Temple and Schur bounds for Fe₄ as a sulfide-bridged cubane

All 4 sites are Fe²⁺ (s = 2). H = Σ J Sᵢ·Sⱼ over 6 bonds (model values, cm⁻¹):
J = 150 on 1–2, 3–4
J = 50 on 1–4, 2–3, 2–4
J = 45 on 1–3
Bound E(S), the lowest energy of total spin S, and find the ground state's spin.

Bounds are rounded outwards (lower ones down, upper ones up), and the terms of Schur's sum are rounded up. Errors and differences come from the printed numbers.

With S(…) summing spins, H is H₀ = 150 S₁·S₂ + 150 S₃·S₄ + 50 S(1,2)·S(3,4) plus V = −5 S₁·S₃. If S(1,2) and S(3,4) have spins a and b, H₀ has Kambe's levels ε = 50 a(a+1) + 50 b(b+1) + 25 S(S+1) − 1800. Also −5 S₁·S₃ ≥ −5×2×2 = −20.

By Weyl, a sector's nth level is at least its nth ε − 20; ρ is this bound for n = 2. Its first Kambe state has ⟨H⟩ = η ≥ E, where each bond of V adds J × projection factors × the dot product of the groups it joins. V's squared elements w to other states follow from 6j symbols, and only nonzero ones are listed. Temple gives E ≥ η − Σw/(ρ − η) if η < ρ. The Schur complement gives E ≥ L if L < ρ and Σ w/(ε − 20 − L) ≤ η − L.

S = 0, 5 multiplets: (a, b) = (0, 0) at ε = −1800, (1, 1) at −1600, (2, 2) at −1200, (3, 3) at −600, …
  η = −1800 + 0 = −1800, and ρ = −1620.
  To (1, 1) at −1600: w = 5²×12 = 300
  Temple: E ≥ −1800 − 300/180 ≥ −1801.67.
  Schur: L = −1801.66 works, as 300/181.66 ≤ 1.65144 ≤ 1.66.

S = 1, 12 multiplets: (a, b) = (0, 1) at ε = −1650, (1, 0) at −1650, (1, 1) at −1550, (1, 2) at −1350, …
  η = −1650 + 0 = −1650. The lowest ε is degenerate, so Weyl's E ≥ −1670 stands.

Diagonalization certifies −1801.47297 ≤ E(0) ≤ −1801.47296. Errors from that upper end, relative to η − E ≈ −1800 + 1801.47296 = 1.47296, with Schur and Ritz keeping the lowest Kambe states exactly:
  Weyl: ≥ −1820 (1258%)
  Temple: ≥ −1801.67 (13%)
  1 state: ≥ −1801.66 (13%), ≤ −1800 (100%)
  2 states: ≥ −1801.47307 (<0.01%), ≤ −1801.4707 (0.15%)
With the true second level, about −1596.481, in place of ρ, Temple's formula would give −1800 − 300/203.519 ≈ −1801.4741, an error of 0.077%.

For other spins Weyl gives E(2) ≥ −1470 from (1, 1), E(3) ≥ −1120 from (1, 2), E(4) ≥ −720 from (2, 2), and no less for the rest. So S = 0 is lowest, by between −1670 + 1801.47296 = 131.47296 and −1650 + 1801.47297 = 151.47297 cm⁻¹.